A Bose mixture of 4 + 2 particles with masses 1 and 5

In the 3D continuum (ħ = 1), 4 bosons A of mass 1 and 2 bosons B of mass 5 attract through −g/r, with g = 1 for AA, 1 for BB and 4 for AB. Bound the lowest energy E at zero total momentum.

Final and intermediate bounds are rounded outwards (lower ones down, upper ones up). Gaps come from the printed bounds.

1. Sharing the kinetic energy. Give like pairs k = (pᵢ − pⱼ)/2, and unlike ones, with i in A, k = xpᵢ − ypⱼ, where x + y = 1. Each k is conjugate to its pair's separation, so if the kinetic energy is Σ ak², H is a sum of hydrogen atoms, each at least −g²/(4a). Let S and S′ be each species' sum of p², and ±Q its total momentum. Then Σ k² is (4S − Q²)/4 over AA, (2S′ − Q²)/4 over BB, and 2x²S + 4y²S′ + 2xyQ² over AB. Matching the kinetic energy fixes the three a. The best x below comes from a scan.
x = 5/6: (1/7)(4S − Q²)/4 + (1/7)(2S′ − Q²)/4 + (9/35)(25S/18 + S′/9 + 5Q²/18) = S/2 + S′/10,
so E ≥ −(6·1²/(1/7) + 1²/(1/7) + 8·4²/(9/35))/4 = −4921/36 ≥ −136.7.
x = 0.86: (1651/16245)(4S − Q²)/4 + (2563/16245)(2S′ − Q²)/4 + (875/3249)(1.4792S + 0.0784S′ + 0.2408Q²) = S/2 + S′/10,
so E ≥ −(6·1²/(1651/16245) + 1²/(2563/16245) + 8·4²/(875/3249))/4 ≥ −135.2.

2. Local energy. For ψ > 0, E is at least the least Hψ/ψ (Barta). Take a product of e^(−cr) over pairs, with c = μg and μ the reduced mass. Every 1/r cancels, each pair leaves −c²/(2μ), and each angle leaves −w cos θ, with w the product of the corner's two c over its mass. Maximize each triangle's three angles together. With unit vectors eᵢ along the opposite sides, taken round the triangle, Σ wᵢ cos θᵢ = w₁w₂w₃(Σ 1/wᵢ² − |Σ eᵢ/wᵢ|²)/2. Drop the square, unless one 1/w outweighs the other two: then the maximum is on a line, the two larger w less the smallest. Here c = 1/2 for AA, 5/2 for BB and 10/3 for AB, and the pairs leave −6·(1/4) − 5/4 − 8·(20/3) = −673/12.
Four triangles AAA: w = 1/4, 1/4, 1/4 give at most 3·(1/4)/2 = 0.375
Twelve triangles AAB: w = 5/3, 5/3, 20/9 give at most ((20/9)·(5/3)/(5/3) + (20/9)·(5/3)/(5/3) + (5/3)·(5/3)/(20/9))/2 ≤ 2.848
Four triangles ABB: w = 100/9, 5/3, 5/3 give at most ((100/9)·(5/3)/(5/3) + (100/9)·(5/3)/(5/3) + (5/3)·(5/3)/(100/9))/2 ≤ 11.24
So E ≥ −673/12 − 4·0.375 − 12·2.848 − 4·11.24 ≥ −136.8.

3. Product states. Any state bounds E from above, by −V²/(4T) after the best dilation, where V is its attraction and T its kinetic energy less the centre of mass's. N particles of mass m add N(1/m − 1/14)⟨p²⟩/2 to T. Clouds from e^(−ar) and e^(−br) have ⟨1/r₁₂⟩ = ab(a² + 3ab + b²)/(a + b)³, which is 5a/8 at a = b. For e^(−ar²/2) and e^(−br²/2) it's 2√(ab/(π(a + b))). T is 13/7 of an A's ⟨p²⟩ plus 9/70 of a B's.
With A in e^(−5r) and B in e^(−11r), T = (13/7)·25 + (9/70)·121 = 4339/70 and V = 6·5·5/8 + 5·11/8 + 32·5·11·(5² + 3·5·11 + 11²)/16³ ≥ 159.25. So E ≤ −159.25²/(4·(4339/70)) ≤ −102.2.
With A in e^(−r²/2) and B in e^(−2r²), T = 1.5·(13/7 + (9/70)·4) = 249/70 and V = (2/√π)(6·√(1/2) + √2 + 32·√0.8) ≥ 38.679. So E ≤ −38.679²/(4·(249/70)) ≤ −105.1.

Result: −135.2 ≤ E ≤ −105.1. Relative to the trial state's total binding, 105.1, the gaps are 30.1% (shared kinetic energy at x = 5/6), 28.6% (shared kinetic energy at x = 0.86) and 30.2% (local energy). Alone, each species' energy is at least −N²(N − 1)mg²/16 (Hall–Post), or −3 − 5/4 in all, so mixing gains at least 100.8.

Second case. 4 bosons A of mass 1 and 2 bosons B of mass 5 attract through −g/r, with g = 1 for AA, 3 for BB and 1 for AB.

1. Sharing the kinetic energy.
x = 5/6: (1/7)(4S − Q²)/4 + (1/7)(2S′ − Q²)/4 + (9/35)(25S/18 + S′/9 + 5Q²/18) = S/2 + S′/10,
so E ≥ −(6·1²/(1/7) + 3²/(1/7) + 8·1²/(9/35))/4 = −1225/36 ≥ −34.03.
x = 0.82: (2819/17405)(4S − Q²)/4 + (2347/17405)(2S′ − Q²)/4 + (875/3481)(1.3448S + 0.1296S′ + 0.2952Q²) = S/2 + S′/10,
so E ≥ −(6·1²/(2819/17405) + 3²/(2347/17405) + 8·1²/(875/3481))/4 ≥ −33.91.

2. Local energy. Here c = 1/2 for AA, 15/2 for BB and 5/6 for AB, and the pairs leave −6·(1/4) − 45/4 − 8·(5/12) = −193/12.
Four triangles AAA: w = 1/4, 1/4, 1/4 give at most 3·(1/4)/2 = 0.375
Twelve triangles AAB: w = 5/12, 5/12, 5/36 give at most 5/12 + 5/12 − 5/36 ≤ 0.6945
Four triangles ABB: w = 25/36, 5/4, 5/4 give at most ((5/4)·(5/4)/(25/36) + (5/4)·(25/36)/(5/4) + (5/4)·(25/36)/(5/4))/2 ≤ 1.820
So E ≥ −193/12 − 4·0.375 − 12·0.6945 − 4·1.820 = −12449/375 ≥ −33.20.

3. Product states. T is 13/7 of an A's ⟨p²⟩ plus 9/70 of a B's.
With A in e^(−4r) and B in e^(−13r), T = (13/7)·16 + (9/70)·169 = 3601/70 and V = 6·5·4/8 + 3·5·13/8 + 8·4·13·(4² + 3·4·13 + 13²)/17³ ≥ 68.248. So E ≤ −68.248²/(4·(3601/70)) ≤ −22.63.
With A in e^(−r²/2) and B in e^(−9r²/2), T = 1.5·(13/7 + (9/70)·9) = 633/140 and V = (2/√π)(6·√(1/2) + 3·√(9/2) + 8·√0.9) ≥ 20.532. So E ≤ −20.532²/(4·(633/140)) ≤ −23.30.

Result: −33.20 ≤ E ≤ −23.30. Relative to the trial state's total binding, 23.30, the gaps are 46.1% (shared kinetic energy at x = 5/6), 45.5% (shared kinetic energy at x = 0.82) and 42.5% (local energy). Alone, each species' energy is at least −N²(N − 1)mg²/16 (Hall–Post), or −3 − 45/4 in all, so mixing gains at least 9.05.

Third case. 4 bosons A of mass 1 and 2 bosons B of mass 5 attract through −g/r, with g = 2 for AA, 3 for BB and 4 for AB.

1. Sharing the kinetic energy.
x = 5/6: (1/7)(4S − Q²)/4 + (1/7)(2S′ − Q²)/4 + (9/35)(25S/18 + S′/9 + 5Q²/18) = S/2 + S′/10,
so E ≥ −(6·2²/(1/7) + 3²/(1/7) + 8·4²/(9/35))/4 = −6559/36 ≥ −182.2.
x = 0.82: (2819/17405)(4S − Q²)/4 + (2347/17405)(2S′ − Q²)/4 + (875/3481)(1.3448S + 0.1296S′ + 0.2952Q²) = S/2 + S′/10,
so E ≥ −(6·2²/(2819/17405) + 3²/(2347/17405) + 8·4²/(875/3481))/4 ≥ −181.1.

2. Local energy. Here c = 1 for AA, 15/2 for BB and 10/3 for AB, and the pairs leave −6 − 45/4 − 8·(20/3) = −847/12.
Four triangles AAA: w = 1, 1, 1 give at most 3·1/2 = 1.5
Twelve triangles AAB: w = 10/3, 10/3, 20/9 give at most ((10/3)·(10/3)/(20/9) + (10/3)·(20/9)/(10/3) + (10/3)·(20/9)/(10/3))/2 ≤ 4.723
Four triangles ABB: w = 100/9, 5, 5 give at most ((100/9)·5/5 + (100/9)·5/5 + 5·5/(100/9))/2 ≤ 12.24
So E ≥ −847/12 − 4·1.5 − 12·4.723 − 4·12.24 ≥ −182.3.

3. Product states. T is 13/7 of an A's ⟨p²⟩ plus 9/70 of a B's.
With A in e^(−3r) and B in e^(−7r), T = (13/7)·9 + (9/70)·49 = 1611/70 and V = 12·5·3/8 + 3·5·7/8 + 32·3·7·(3² + 3·3·7 + 7²)/10³ ≥ 116.93. So E ≤ −116.93²/(4·(1611/70)) ≤ −148.5.
With A in e^(−r²) and B in e^(−9r²/2), T = 1.5·((13/7)·2 + (9/70)·9) = 1023/140 and V = (2/√π)(12·√1 + 3·√(9/2) + 32·√(18/11)) ≥ 66.911. So E ≤ −66.911²/(4·(1023/140)) ≤ −153.1.

Result: −181.1 ≤ E ≤ −153.1. Relative to the trial state's total binding, 153.1, the gaps are 19.0% (shared kinetic energy at x = 5/6), 18.3% (shared kinetic energy at x = 0.82) and 19.1% (local energy). Alone, each species' energy is at least −N²(N − 1)mg²/16 (Hall–Post), or −12 − 45/4 in all, so mixing gains at least 129.8.